Contact forces on a line: energy bounds for ABC with masses 1 : 2 : 1

Particles on a continuous line, at zero total momentum, have H = Σpᵢ²/2mᵢ − Σgᵢⱼ δ(xᵢ − xⱼ), with ħ = 1, masses m_A = 1, m_B = 2 and m_C = 1, and couplings g_AC = 2, g_BC = 3 and g_AB = 1, 2 or 5. Bound the bottom E of the spectrum of ABC, and test its stability.

Bounds given as decimals are rounded outwards (lower ones down, upper ones up), and decimal values of ε down. Percentages come from the printed numbers.

Pairs. If the kinetic energy is shared out as Σaᵢⱼpᵢⱼ², with pᵢⱼ conjugate to xᵢ − xⱼ, each attractive pair contributes at least −g²/4a. With μ the reduced mass, the naive a = 1/(4μ) drops the pairs' overall motion, and Hall and Post's a = (mᵢ + mⱼ)/(2μΣm) does not. Their optimized version also mixes spectators' momenta into each pᵢⱼ (particles are numbered alphabetically). Percentages are gaps to the best upper bound, relative to its size.
For g_AB = 1, the attractive pairs AB, AC and BC get a = (3/8, 1/2, 3/8) and E ≥ −2/3 − 2 − 6 = −26/3 (64%), or a = (9/16, 1/2, 9/16) and E ≥ −4/9 − 2 − 4 = −58/9 (22%). With p₁₂ = (p₁ − p₂)/2 − (1/4)p₃, p₁₃ = (p₁ − p₃)/2 − (7/34)p₂ and p₂₃ = (p₂ − p₃)/2 + (1/18)p₁, the shares can be a = (0.30859, 0.61737, 0.67730), rounded down, and E ≥ −5.752 (8.6%).
For g_AB = 2, the attractive pairs AB, AC and BC get a = (3/8, 1/2, 3/8) and E ≥ −8/3 − 2 − 6 = −32/3 (55%), or a = (9/16, 1/2, 9/16) and E ≥ −16/9 − 2 − 4 = −70/9 (13%). With p₁₂ = (p₁ − p₂)/2 − (1/5)p₃, p₁₃ = (p₁ − p₃)/2 − (1/12)p₂ and p₂₃ = (p₂ − p₃)/2 + (1/8)p₁, the shares can be a = (0.48601, 0.52132, 0.61575), rounded down, and E ≥ −7.630 (11%).
For g_AB = 5, the attractive pairs AB, AC and BC get a = (3/8, 1/2, 3/8) and E ≥ −50/3 − 2 − 6 = −74/3 (65%), or a = (9/16, 1/2, 9/16) and E ≥ −100/9 − 2 − 4 = −154/9 (14%). With p₁₂ = (p₁ − p₂)/2 − (1/6)p₃, p₁₃ = (p₁ − p₃)/2 + (1/6)p₂ and p₂₃ = (p₂ − p₃)/2 + (3/10)p₁, the shares can be a = (0.6887, 0.3673, 0.5102), rounded down, and E ≥ −16.21 (8.2%).

Orderings. Cut space into the orderings of the particles, and split each contact's g into shares y and y′ for the two orderings that meet there. In one ordering, give the particles numbers u that step up by y from left to right. Completing the squares |∂ᵢΨ + 2mᵢuᵢΨ|², with Σmu shifted to 0, absorbs those shares and leaves the energy ε = −2[Σmu² − (Σmu)²/Σm], so E ≥ min ε. One choice is y = g/2. Another is Barta's, 2mᵢuᵢ = −∂ᵢ ln ψ for ψ = exp(−Σκᵢⱼ|xᵢ − xⱼ|) with κ = μg, and then ε is ψ's local energy. Mirror images are counted together.
For g_AB = 1, κ = 2/3 (AB), 1 (AC) and 2 (BC).
ordering | ε for y = g/2 | 2mu from ψ | its ε
ABC | −9/2 | −5/3, −4/3, 3 | −19/3
ACB | −9 | −5/3, −1, 8/3 | −11/3
BAC | −3 | −8/3, −1/3, 3 | −19/3
Halving is limited by ACB, where u = (0, 1, 5/2) and E ≥ −2[27/2 − 6²/4] = −9 (70%). Barta's choice is limited by ABC, and gives E ≥ −19/3 (20%).
For g_AB = 2, κ = 4/3 (AB), 1 (AC) and 2 (BC).
ordering | ε for y = g/2 | 2mu from ψ | its ε
ABC | −51/8 | −7/3, −2/3, 3 | −22/3
ACB | −9 | −7/3, −1, 10/3 | −6
BAC | −11/2 | −10/3, 1/3, 3 | −22/3
Halving is limited by ACB, where u = (0, 1, 5/2) and E ≥ −2[27/2 − 6²/4] = −9 (31%). Barta's choice is limited by ABC, and gives E ≥ −22/3 (6.6%).
For g_AB = 5, κ = 10/3 (AB), 1 (AC) and 2 (BC).
ordering | ε for y = g/2 | 2mu from ψ | its ε
ABC | −33/2 | −13/3, 4/3, 3 | −43/3
ACB | −9 | −13/3, −1, 16/3 | −17
BAC | −19 | −16/3, 7/3, 3 | −43/3
Halving is limited by BAC, where u = (0, 5/2, 7/2) and E ≥ −2[37/2 − 6²/4] = −19 (27%). Barta's choice is limited by ACB, and gives E ≥ −17 (13%).

Best shares. Maximizing min ε, with y + y′ ≥ g at each contact, is a convex problem, whose solution is rounded here. The last column compares its multipliers with the orderings' probabilities in the best one-term trial state, each rounded so that they add up to 1. For g_AB = 1:
ordering | y | ε | probability
ABC | 0.52, 1.65 | −5.348 | 0.399 / 0.373
ACB | 0.49, 1.35 | −5.329 | 0.342 / 0.387
BAC | 0.48, 1.51 | −5.331 | 0.259 / 0.240
So E ≥ −5.348, and with six decimals in y, E ≥ −5.337 (0.74%, 0.05 s).
For g_AB = 2:
ordering | y | ε | probability
ABC | 1.003, 1.589 | −6.891 | 0.397 / 0.391
ACB | 0.739, 1.411 | −6.887 | 0.322 / 0.333
BAC | 0.997, 1.261 | −6.888 | 0.281 / 0.276
So E ≥ −6.891, and with six decimals in y, E ≥ −6.8883 (0.099%, 0.01 s).
For g_AB = 5:
ordering | y | ε | probability
ABC | 2.503, 1.269 | −14.99 | 0.411 / 0.417
ACB | 1.554, 1.731 | −15.00 | 0.258 / 0.244
BAC | 2.497, 0.446 | −15.00 | 0.331 / 0.339
So E ≥ −15.00, and with six decimals in y, E ≥ −14.993 (0.080%, 0.02 s).

Upper bounds. The state exp(−Σ c × gap between neighbours) is continuous if each rate c depends only on the two groups that the gap separates, and an ordering then has weight Π1/c, as does its mirror image.
For g_AB = 1, ψ has c = 5/3 (A|BC), 8/3 (B|AC) and 3 (C|AB), and the weighted mean of its ε gives E ≤ −173/33. Rates (1.8, 2.8, 2.9) give −5.278, and a sum of six such terms gives −5.298 (0.6 s).
For g_AB = 2, ψ has c = 7/3 (A|BC), 10/3 (B|AC) and 3 (C|AB), and the weighted mean of its ε gives E ≤ −268/39. Rates (2.4, 3.4, 2.9) give −6.8767, and a sum of six such terms gives −6.8815 (0.6 s).
For g_AB = 5, ψ has c = 13/3 (A|BC), 16/3 (B|AC) and 3 (C|AB), and the weighted mean of its ε gives E ≤ −853/57. Rates (4.3, 5.3, 3.1) give −14.975, and a sum of six such terms gives −14.981 (1.0 s).

Result. The same method bounds the fragments, whose energies are the break-up thresholds. For g_AB = 1, −5.337 ≤ E ≤ −5.298. The thresholds obey E(BC) ≥ −3, E(AC) ≥ −1 and E(AB) ≥ −1/3, so ABC is stable by at least 2.2. For g_AB = 2, −6.8883 ≤ E ≤ −6.8815. The thresholds obey E(BC) ≥ −3, E(AB) ≥ −4/3 and E(AC) ≥ −1, so ABC is stable by at least 3.8. For g_AB = 5, −14.993 ≤ E ≤ −14.981. The thresholds obey E(AB) ≥ −25/3, E(BC) ≥ −3 and E(AC) ≥ −1, so ABC is stable by at least 6.6.